From density inequalities to an energy bound: the einsteinium atom

The einsteinium atom has 99 electrons and a fixed nucleus, with H = Σᵢ(−½∇ᵢ² − 99/rᵢ) + W (continuum, nonrelativistic, atomic units), where W sums 1/rᵢⱼ over 4851 pairs. A state with density ρ has kinetic energy T ≥ K∫ρ^(5/3) with K = 2.235 (Lieb–Thirring, with Frank, Hundertmark, Jex and Nam's constant), and ⟨W⟩ ≥ D(ρ) − C∫ρ^(4/3) with C = 1.68 (Lieb–Oxford), where D is the Hartree energy. Use them to bound Es's lowest energy E.

Bounds are rounded outwards (lower ones down, upper ones up). Gaps and percentages come from the printed numbers.

The Hartree–Fock determinant [Rn] 5f¹² 7s ⁴H gives E ≤ −30545. It has T = 30545 against K∫ρ^(5/3) = 22755, and a repulsion 487 below its Hartree energy against the allowance C∫ρ^(4/3) = 1070 (ρ spherically averaged). So Lieb–Thirring gives away 7790, or 26% of T, and Lieb–Oxford 583.

Without W, Lieb–Thirring gives E ≥ −1.471 × 99² × 99^(1/3) ≥ −66696, where the exact shells give −99²(2/2 + 8/8 + 18/18 + 32/32 + 39/50) ≥ −46849. To keep W, use D(ρ) ≥ ∫Vρ − D(σ), which drops D(ρ − σ) ≥ 0. Here σ is a sum of Gaussians of charges q and radii a, with the potential V = Σq erf(r/a)/r. Then E ≥ 99μ − D(σ) + ∫min[Kρ^(5/3) − Cρ^(4/3) − (99/r − V + μ)ρ], minimized over ρ at each point. With (q, a) = (2.8, 0.011), (15.5, 0.055), (38.6, 0.18), (39.3, 0.59) and μ = −1.6, E ≥ −46193. That beats the bare shells by 656.

Instead, apply Lieb–Thirring only to a share ε of T, just to tame the concave term, and keep the rest exact. As f(ρ) = εKρ^(5/3) − Cρ^(4/3) ≥ −C²ρ/(4εK), that costs about εT + 99C²/(4εK) = 30545ε + 31.3/ε, which suggests ε ≈ 0.032. The full bound is best at ε = 0.031, which leaves 99 electrons in h = −0.4845∇² − 99/r + V − C²/(0.124K), a shift of about 10.2. Then (q, a) = (2.2, 0.012), (12.2, 0.057), (33.2, 0.19), (32.2, 0.52), (18.2, 1.4) gives D(σ) ≤ 11980.10 (the unrounded sum of self-energies near 161, 1042, 2314, 795, 94.4 and cross terms near 520, 433, 154, 32.3, 2304, 847, 179, 2179, 483, 443) and, per electron, the lower bounds 1s² −4409.10, 2s² −778.53, 2p⁶ −754.43, 3s² −206.86, 3p⁶ −195.10, 3d¹⁰ −172.87, 4s² −60.70, 4p⁶ −55.14, 4d¹⁰ −44.68, 4f¹⁴ −30.35, 5s² −20.72, 5p⁶ −18.51, 5d¹⁰ −14.63, 6s² −11.35, 6p⁶ −10.76, 7s² −10.32, 7p⁶ −10.28, 5f⁵ −10.26, so E ≥ −20058.48 − 11980.10 ≥ −32039.

A better line under f is a tangent to its convex envelope g, taken at the local value of σ: f(ρ) ≥ g(σ) + g′(σ)(ρ − σ). For ε = 0.047, g = f above ρ = (C/(2εK))³ = 511, where the determinant has about 25 electrons. Now h = −0.4765∇² − 99/r + V + g′(σ), with (q, a) = (0.14, 0.0044), (1.2, 0.01), (5.6, 0.036), (16.2, 0.098), (37.9, 0.26), (34.7, 0.87). The tables give its terms at a few radii (adding V's parts as rounded), and then its filled levels beside the unscreened ones.

r | σ | V | g′(σ)
0.01 | 104000 | 14 + 101 + 171 + 186 + 164 + 45 = 681 | 282
0.03 | 14000 | 5 + 40 + 142 + 181 + 164 + 45 = 577 | 47.7
0.1 | 1440 | 1 + 12 + 56 + 138 + 157 + 45 = 409 | −2.97
0.3 | 111 | 0.5 + 4.0 + 18.7 + 54.0 + 113.4 + 43.3 = 233.9 | −6.72
1 | 2.53 | 0.1 + 1.2 + 5.6 + 16.2 + 37.9 + 31.1 = 92.1 | −6.72
3 | under 0.001 | 0.05 + 0.40 + 1.87 + 5.40 + 12.63 + 11.57 = 31.92 | −6.72
10 | under 0.001 | 0.01 + 0.12 + 0.56 + 1.62 + 3.79 + 3.47 = 9.57 | −6.72

subshell | electrons | −99²/(1.906n²) | determinant's orbital energy | level ≥
1s | 2 | −5142 | −4326 | −4239.00
2s | 2 | −1286 | −768 | −756.63
2p | 6 | −1286 | −744 | −735.57
3s | 2 | −571 | −201 | −200.75
3p | 6 | −571 | −189 | −190.14
3d | 10 | −571 | −167 | −170.11
4s | 2 | −321 | −53.8 | −56.95
4p | 6 | −321 | −48.1 | −51.80
4d | 10 | −321 | −37.5 | −42.03
4f | 14 | −321 | −22.8 | −28.19
5s | 2 | −206 | −12.1 | −17.91
5p | 6 | −206 | −9.73 | −15.78
5d | 10 | −206 | −5.49 | −11.95
6s | 2 | −143 | −1.56 | −8.31
6p | 6 | −143 | −0.856 | −7.85
5f | 13 | −206 | −0.525 | −7.39

With D(σ) ≤ 12002.17 (the unrounded sum of self-energies near 1.78, 57.4, 348, 1068, 2204, 552 and cross terms near 17.4, 24.4, 26.1, 23.0, 6.30, 203, 223, 197, 54.0, 980, 912, 252, 2493, 725, 1634) and ∫[σg′(σ) − g(σ)] ≤ 431.14, E ≥ −19297.57 − 12002.17 − 431.14 ≥ −31731. Other shares, with σ refitted, give:

ε | constant shift: E ≥ | tangent: E ≥ | gain
0.01 | −33498 | −33487 | 11
0.02 | −32245 | −32165 | 80
0.09 | −33389 | −31939 | 1450
0.2 | −37741 | −32850 | 4891

Evaluating each step in the determinant splits the gap (uncertified):

step | constant, ε = 0.031 | tangent, ε = 0.047
Lieb–Oxford | 583 | 583
Lieb–Thirring on εT | 241 | 366
replacing f by a line | 643 | 219
D(ρ − σ) | 8 | 5
the rest (orbital relaxation, mesh and rounding) | 19 | 13

The pointwise, constant and tangent bounds miss the determinant by 51%, 4.9% and 3.9% of its energy. In the last, Lieb–Oxford causes 49% of the gap. The bound −31731 closes 93% of the bare shells' gap. Onsager's smearing, which needs no share of T, gives the best bound, E ≥ −31021. The pointwise, constant and tangent bounds took 0.5, 2 and 9 seconds, but the constant one started from the σ of Onsager's bound, which took 6.